Searching for the best lower bound from a fixed number of operators: 4 electrons in 5 orbitals of the molecule NC1=CB1 with its C3–H7 bond stretched to 1.25 Å

The molecule C₂H₄BN (SMILES NC1=CB1, with its heavy atoms numbered from the left), with its C3–H7 bond stretched from 1.07 to 1.25 Å. Bond lengths in Å: C2–C3 1.37; C3–B 1.47; C2–B 1.49. We keep 4 electrons in 5 localized RHF/6-31G orbitals, and freeze the other 24. Filled in the mean field: 1 = σ(C3–H7), 2 = π(C2–C3–B). Empty: 3 = πx*(C3–B), 4 = πx*(C2–C3), 5 = σ*(C3–H7).

Let a_p and b_p remove an up and a down electron from orbital p, and E_pq = a_p†a_q + b_p†b_q. Then H = Σ h_pq E_pq + ½ Σ (pq|rs) (E_pq E_rs − δ_qr E_ps) is defined by these rounded integrals, with h_pq = h_qp and (pq|rs) = (qp|rs) = (rs|pq). Any others are set to zero. That can drop small repulsion integrals. With that and the rounding, this H is only a model of the active space. Energies are in millihartree.
h11 = −1915, h22 = −1491, h33 = −941, h44 = −1096, h55 = −1216, h15 = −160, h23 = −181, h24 = 171, h34 = 154
(11|11) = 627, (11|22) = 340, (11|33) = 276, (11|44) = 336, (11|55) = 607, (22|22) = 417, (22|33) = 362, (22|44) = 417, (22|55) = 340, (33|33) = 435, (33|44) = 326, (33|55) = 276, (44|44) = 484, (44|55) = 338, (55|55) = 633
(12|12) = 17, (13|13) = 11, (14|14) = 19, (15|15) = 160, (23|23) = 71, (24|24) = 105, (25|25) = 11, (34|34) = 39, (35|35) = 8, (45|45) = 14
(11|15) = 17, (11|23) = 77, (11|24) = −90, (11|34) = −67, (22|15) = 78, (22|23) = 40, (22|24) = −8, (22|34) = −16, (33|15) = 60, (33|23) = −44, (33|24) = −16, (33|34) = −7, (44|15) = 79, (44|23) = 71, (44|24) = 40, (44|34) = 8, (55|15) = −6, (55|23) = 76, (55|24) = −87, (55|34) = −66
(12|13) = 13, (12|14) = −17, (12|25) = 12, (12|35) = 10, (12|45) = −13, (13|14) = −14, (13|25) = 9, (13|35) = 8, (13|45) = −11, (14|25) = −13, (14|35) = −11, (14|45) = 15, (15|23) = 26, (15|24) = −32, (15|34) = −26, (23|24) = −13, (23|34) = −18, (24|34) = 59, (25|35) = 9, (25|45) = −12, (35|45) = −10

E₀ is the lowest energy of this finite-basis H for 4 electrons with total spin 0. ⟨H⟩ is linear in the moments γ_pq = ⟨E_pq⟩ and Γ(pq|rs) = ⟨E_pq E_rs⟩ − δ_qr γ_ps, the spin-free one- and two-electron reduced density matrices (RDMs). As H is real, we can take the state to be real, with γ_pq = γ_qp and Γ(pq|rs) = Γ(rs|pq) = Γ(qp|sr). Minimizing ⟨H⟩ over all values of the moments that meet a chosen set of necessary conditions is a semidefinite program, and gives a lower bound (the variational 2-RDM method, or bootstrap).

Our operators are the excitations E_pq, the triplet excitations M_pq = √6 b_p†a_q, the singlet pairs S_pq = b_q a_p + b_p a_q, the triplet pairs T_pq = √6 a_q a_p, the hole pairs S† and T†, and c_p = √2 a_p and c†. The square roots only clear fractions. Averaging a state over all directions of its spin leaves γ and Γ unchanged, so we always do so, for trial states too. Then γ and Γ determine the averages of our operators' products, through ⟨a_p†a_q⟩ = γ_pq/2, ⟨a_p†b_r†b_s a_q⟩ = [2Γ(pq|rs) + Γ(ps|rq)]/6 and ⟨a_p†a_r†a_s a_q⟩ = [Γ(pq|rs) − Γ(ps|rq)]/6, and the same with a and b exchanged.

The N-representability conditions that we impose are:
- Sum rules, two for the number of electrons and one for the total spin: Σ γ_pp = 4, Σ_r Γ(pq|rr) = 3γ_pq and Σ_r Γ(pr|rq) = 0.
- The square O†O has ⟨O†O⟩ ≥ 0 for every real combination O of the operators in a chosen basis, so that their moment matrix ⟨A†B⟩ is positive semidefinite. It has a block for each type of operator, and the constant 1 counts as type E. Complete blocks give the P (S, T), Q (S†, T†) and G (E, M) conditions.

For a cubic operator O, the three-body terms cancel in the anticommutator {O†, O} = O†O + OO†, which we take as its square. So ⟨{O†, O}⟩ ≥ 0 is one more condition on the same moments (Erdahl). Cubic operators in the basis get blocks of their own, with entries ⟨{A†, B}⟩. The blocks Ec and Ma hold the products E_pq c_r (spin 1/2) and M_pq a_r (spin 3/2), and if complete they give the T2 condition. Sc and Ta hold S_pq c_r (spin 1/2) and T_pq a_r (spin 3/2), and give T1. Not all are independent, as S_pq c_r + S_qr c_p + S_rp c_q = 0.

This H is small enough to diagonalize, so we do that first. To make a trial state, we take the main kets of the exact lowest state, and optimize and round their amplitudes. This trial state, which we don't normalize, gives an upper bound. In its kets, pq creates the singlet pair a_p†b_q† + a_q†b_p†, and pp creates a_p†b_p†.
ψ = 1000|11 22⟩ − 121|11 44⟩ − 110|22 55⟩ − 74|11 33⟩ + 24|11 34⟩ − 18|12 45⟩ + 14|44 55⟩ + 12|12 35⟩ − 11|22 44⟩ + 10|22 34⟩ + 9|33 55⟩ − 7|15 23⟩ + 6|15 24⟩ − 6|22 33⟩ − 5|11 55⟩ + 4|11 23⟩ − 4|15 22⟩ − 4|34 55⟩ + 3|11 24⟩ − 3|15 34⟩
Its energy is U ≈ −4482.536, and its correlation energy, counted from its first ket, is 41. The orbitals hold 1.97, 1.96, 0.01, 0.03 and 0.03 electrons. By the gap we mean U minus the lower bound, and by a gain or loss a rise or fall of the lower bound. We also use E₀ to judge our progress and decide when to stop.

We start with every linear and quadratic operator in the basis. The bound is then −4484.389.

We may add 8 operators, and want the smallest gap. We first choose them greedily. At each step we look for single operators or small groups that would rule out the current minimizer, and shortlist them, mainly by cheap estimates that use ψ. We try each candidate by solving again, and keep the one that raises the bound most per operator. Those that we show or work through are picked afterwards: the winner, and a sample that favours large gains and violations. Choices are made before rounding, and ties or very near ties are broken arbitrarily. Gains, losses and computed bounds follow from the rounded gaps, so a very small gain or loss shows as zero. Moments, matrix entries, weights and other diagnostics are each rounded from unrounded values, so they can disagree in the last digits, or show as zero when small. Numbers are computed in floating point unless they are called proved. Proved bounds are rounded outwards, and the windows between them come from the printed numbers, as do percentages. By the minimizer we mean the optimal moments, taken near their analytic centre if they aren't unique.

In tables, O combines the new operators, and perhaps some already in the basis, so that its square has a negative average at the minimizer.

Steps 1 and 2, showing only what we keep:
step | gap | add | O | ⟨{O†, O}⟩ | in ψ | gain
1 | 1.853 | E21c5, E35c5, E45c5 | E21c5 − 0.4 E45c5 + 0.3 E35c5 | −0.010 | 0.0021 | 0.541
2 | 1.312 | E12c5 | E21c5 − 0.4 E45c5 + 0.3 E35c5 − 0.1 E12c5 | −0.0019 | 0.0016 | 0.148

The dual solution is a certificate: it writes ⟨H⟩ as the bound plus nonnegative terms, such as weighted squares. A term's slack is its value in ψ, so the slacks add up to the gap and show where the bound, or ψ, falls short. In a tight certificate, an operator's square can therefore have a large weight only if the operator nearly annihilates ψ. A certificate's split into squares isn't unique, so squares that we quote in different places can come from different splits. If a square averages to −v at the minimizer, forcing it up to zero should raise the bound by about kv²/2, where k is its stiffness. A new operator often gains more than that, since it allows other squares too. One extra solve gives the stiffness of every square: 1/k = gᵀ(∇²Φ)⁻¹g, where g is the gradient of that average with respect to the independent moments, and Φ = −μ Σ log det is the interior-point solver's barrier, summed over the blocks and scalar inequalities, at the central path's point with μ = gap/200.

Step 3. The gap is 1.164. We try 42 candidates, and show 7.
Slack in each block or other part of the certificate, leaving out any that rounds to zero: E 0.46, M 0.16, S 0.06, S† 0.15, T 0.18, Ec 0.15.
Terms with most slack, taking at most one from each block: the square of T15 − 0.14 T24 + 0.13 T23 + … with weight 95 has 0.18; the square of E15 − 0.54 E55 − 0.52 E11 + 0.91 + … with weight 190 has 0.17; the square of E21c5 − 0.39 E45c5 + 0.32 E35c5 − 0.1 E12c5 with weight 95 has 0.15.
The off-diagonal moments that lower the minimizer's energy most, relative to ψ, are Γ(11|24) = 0.015 (0.010 in ψ; coefficient −180 in ⟨H⟩, counting every term with this moment), Γ(15|23) = −0.065 (−0.051 in ψ; coefficient 52 in ⟨H⟩), Γ(13|14) = 0.035 (0.019 in ψ; coefficient −28 in ⟨H⟩) and Γ(15|24) = 0.065 (0.059 in ψ; coefficient −64 in ⟨H⟩).
add | lowest eigenvector of the enlarged matrix | eigenvalue −v | eigenvector's square in ψ | k | kv²/2 | gain
E25c1 | 0.9 E25c1 − 0.4 E21c5 + 0.3 E45c5 − 0.1 E35c5 + … | −0.0022 | 0.0018 | 18000 | 0.044 | 0.077
E54c5 | 0.9 E21c5 − 0.3 E45c5 + 0.3 E35c5 + 0.2 E54c5 + … | −0.00064 | 0.0020 | 100000 | 0.020 | 0.038
E55c4 | 0.9 E21c5 − 0.3 E45c5 + 0.3 E35c5 − 0.05 E55c4 + … | −0.00025 | 0.0013 | 910000 | 0.028 | 0.027
M21a5, M53a5, M54a5 | 0.7 M21a5 + 0.5 M54a5 − 0.5 M53a5 | −0.0048 | 0.00047 | 12000 | 0.14 | 0.068
M41a4, M42a5, M51a5 | 0.8 M51a5 − 0.5 M41a4 + 0.3 M42a5 | −0.0059 | 0.0020 | 6000 | 0.10 | 0.119
M42a5, M51a5 | M51a5 + 0.2 M42a5 | −0.0036 | 0.0018 | 15000 | 0.10 | 0.105
S13c5, S14c5, S25c1 | 0.6 S25c1 + 0.6 S14c5 − 0.6 S13c5 | −0.0034 | 0.00071 | 20000 | 0.12 | 0.120
We keep E25c1, which takes two electrons from σ(C3–H7) and σ*(C3–H7) and puts one into π(C2–C3–B). Since E25c1 takes an electron from the nearly empty σ*(C3–H7), and its adjoint puts an electron into the nearly full σ(C3–H7), both nearly annihilate ψ, and its square averages to only 0.0022 there. The new certificate has E25c1 in the square of E21c5 − 0.5 E25c1 − 0.43 E45c5 + 0.33 E35c5 + …, with weight 74, and its cross terms with E25c1 supply −31 of the coefficient −64 of Γ(15|42) in ⟨H⟩.

Step 4. The gap is 1.087. We try 41 candidates, and show 7.
The minimizer has Γ(11|33) = 0.019 (0.025 in ψ) and Γ(11|44) = 0.0572 (0.0606 in ψ). For A = S13c5 and B = S14c5,
⟨{A†, A}⟩ = 4 − 2γ11 − 2γ33 − 2γ55 + 2Γ(11|33) + Γ(11|55) + 2Γ(13|31) + Γ(33|55) = 0.0021
⟨{A†, B}⟩ = −2γ34 + 2Γ(11|34) + 2Γ(13|41) + Γ(34|55) = 0.0047, ⟨{B†, B}⟩ = 4 − 2γ11 − 2γ44 − 2γ55 + 2Γ(11|44) + Γ(11|55) + 2Γ(14|41) + Γ(44|55) = 0.0018
So O = A − B has ⟨{O†, O}⟩ = −0.0055, against 0.0014 in ψ.
Adding S13c5 and S14c5 would give the enlarged matrix the lowest eigenvalue −0.0027, whose eigenvector's square has stiffness 17000, which suggests a gain of 0.062. They gain 0.035, though neither helps alone.
Other candidates:
add | eigenvector | −v | in ψ | k | kv²/2 | gain
E15c2 | E25c1 + 0.2 E45c5 + 0.1 E12c5 + 0.1 E15c2 + … | −0.0014 | 0.0011 | 69000 | 0.068 | 0.064
E45c1 | 0.9 E21c5 − 0.3 E45c5 + 0.3 E35c5 + 0.2 E45c1 + … | −0.00035 | 0.0014 | 180000 | 0.011 | 0.014
E55c4 | 0.8 E21c5 − 0.4 E25c1 − 0.3 E45c5 − 0.06 E55c4 + … | −0.00038 | 0.0016 | 660000 | 0.048 | 0.039
M11a2, M31a5 | 0.9 M11a2 − 0.5 M31a5 | −0.0028 | 0.00090 | 32000 | 0.13 | 0.075
M11a2, M41a5 | 0.9 M11a2 + 0.5 M41a5 | −0.0026 | 0.00062 | 29000 | 0.10 | 0.063
S13c5, S14c5, S25c1 | 0.7 S14c5 − 0.6 S13c5 + 0.4 S25c1 | −0.0038 | 0.00070 | 15000 | 0.11 | 0.065
We keep E15c2, which takes two electrons from π(C2–C3–B) and σ*(C3–H7) and puts one into σ(C3–H7). Since E15c2 takes an electron from the nearly empty σ*(C3–H7), and its adjoint puts an electron into the nearly full π(C2–C3–B), both nearly annihilate ψ, and its square averages to only 0.14 there. The new certificate has E15c2 in the square of E25c1 − 0.73 E21c5 + 0.39 E45c5 + 0.2 E12c5 + 0.14 E15c2 + …, with weight 47, and its cross terms with E15c2 supply 2.6 of the coefficient 11 of Γ(25|52) in ⟨H⟩.

Steps 5 and 6, showing only what we keep:
step | gap | add | O | ⟨{O†, O}⟩ | in ψ | gain
5 | 1.023 | E52c1 | E25c1 + 0.2 E12c5 + 0.2 E15c2 + 0.1 E45c5 − 0.03 E52c1 | −0.0018 | 0.0020 | 0.092
6 | 0.931 | E55c4 | E21c5 − 0.4 E45c5 + 0.34 E35c5 − 0.1 E12c5 − 0.07 E55c4 | −0.00026 | 0.0016 | 0.043

With 8 operators added, the bound is −4483.424 and the gap is 0.888.

Later choices can make earlier ones redundant, so we next try swaps. We take out each of the added operators in turn, try up to 20 likely others in its place, and list the best of them. For up to seven rounds we make the best swap, unless it gains very little. After the first round, a table may show only the best swap and a random sample of the others.

Swap 1. The gap is 0.888.
take out | gap without it | put in | gap then
E12c5 | 1.199 | E54c5 | 1.072
E15c2 | 1.022 | E51c2 | 0.943
E21c5 | 1.669 | E54c5 | 1.554
E25c1 | 1.085 | E45c1 | 1.048
E35c5 | 1.421 | E31c1 | 1.125
E45c5 | 1.722 | E41c1 | 1.353
E52c1 | 0.994 | E51c2 | 0.946
E55c4 | 0.931 | E45c1 | 0.899
These swaps would gain very little, if anything, so we stop.

A greedy search favours the blocks that it has already opened. So for each block that lacks more than 5 operators at the start, we also try filling it first, and using the others only once it stops gaining. In both stages we undo any last steps that gain little per operator. These are the operators picked, with the gap after each:
Block Ec first: we end with the same operators as the greedy search.
Block Ma first: M11a5, M21a3 and M21a4 → 1.379; M22a5 → 1.246; M12a5 and M21a5 → 0.987; M21a2 and M51a5 → 0.848.
Block Sc first: S35c1, S45c1 and S55c2 → 1.446; S34c1 and S55c1 → 1.284; S11c3, S11c4 and S12c5 → 1.143.
Block Ta first: we find no operator or small group in it that is worth adding.
We also try a beam search, with a tighter shortlist. It extends each basis by only its most promising candidates, and keeps the best four such bases of each size, counting those with equal gaps as one. It picks these, with the gap after each: M11a5, M21a3, M21a4 and M22a5 → 1.246; S11c5, S22c5 and S34c5 → 0.725; S44c5 → 0.670.

We can also work downwards, by completing blocks and then repeatedly dropping the new operators that the certificate needs least, until few enough are left:
blocks completed | new operators | gap with them all | left after pruning | gap
Ec | 125 | 0.049 | E11c4, E21c5, E24c2, E25c1, E35c5, E44c4, E45c5, E55c4 | 1.235
Ma | 50 | 0.129 | M11a2, M14a5, M23a4, M31a5, M32a4, M41a5, M51a3, M52a5 | 0.896
Sc | 50 | 0.233 | S11c3, S11c4, S12c5, S22c3, S22c4, S33c4, S44c3, S55c3 | 0.839
We also try completing block Ta, but even that doesn't beat the greedy choice, so we don't prune it.

The best choice that we kept is M11a5, M21a3, M21a4, M22a5, S11c5, S22c5, S34c5 and S44c5, with a gap of 0.670 against the greedy 0.888. It has 0 operators in common with the greedy choice.

Completing every cubic block would leave a gap of 0.048.

The sum-of-squares certificate for the conditions that we chose, rounded to rational numbers and verified in exact arithmetic, proves E₀ ≥ −4483.206. These are some of its main squares:
weight | operator | slack
389 | E15 − 0.16 E55 − 0.14 E11 + 0.22 + … | 0.12
99 | E24 − 0.58 E23 − 0.56 E55 + 0.92 + … | 0.10
58 | M15 − 0.29 M24 + 0.25 M23 − 0.12 M51 + … | 0.02
137 | M11a5 + 0.15 M21a4 − 0.12 M21a3 + … | 0.01
101 | S11c5 − 0.06 S22c5 + … | 0.02
35 | M22a5 + 0.21 M21a3 − 0.2 M21a4 | 0.02
The sum E11 + E55 counts the electrons in σ(C3–H7) and σ*(C3–H7) together, and that number fluctuates much less than its parts: its variance is 0.0015 in ψ, against 0.050 for E55 alone.
To see why M15 and M51 go together, note that M15|22 55⟩ = −M51|11 22⟩. These kets have amplitudes −110 and 1000 in ψ, so they cancel in M15 − 0.11 M51. Its square averages to 0.0028 in ψ, against 0.074 for M15 alone.

With the trial state, we have proved −4483.206 ≤ E₀ ≤ −4482.535, a window of 0.671, or 1.6% of ψ's correlation energy. Our earlier diagonalization gave E₀ ≈ −4482.569, so the lower bound is off by 0.637 and the upper by 0.034.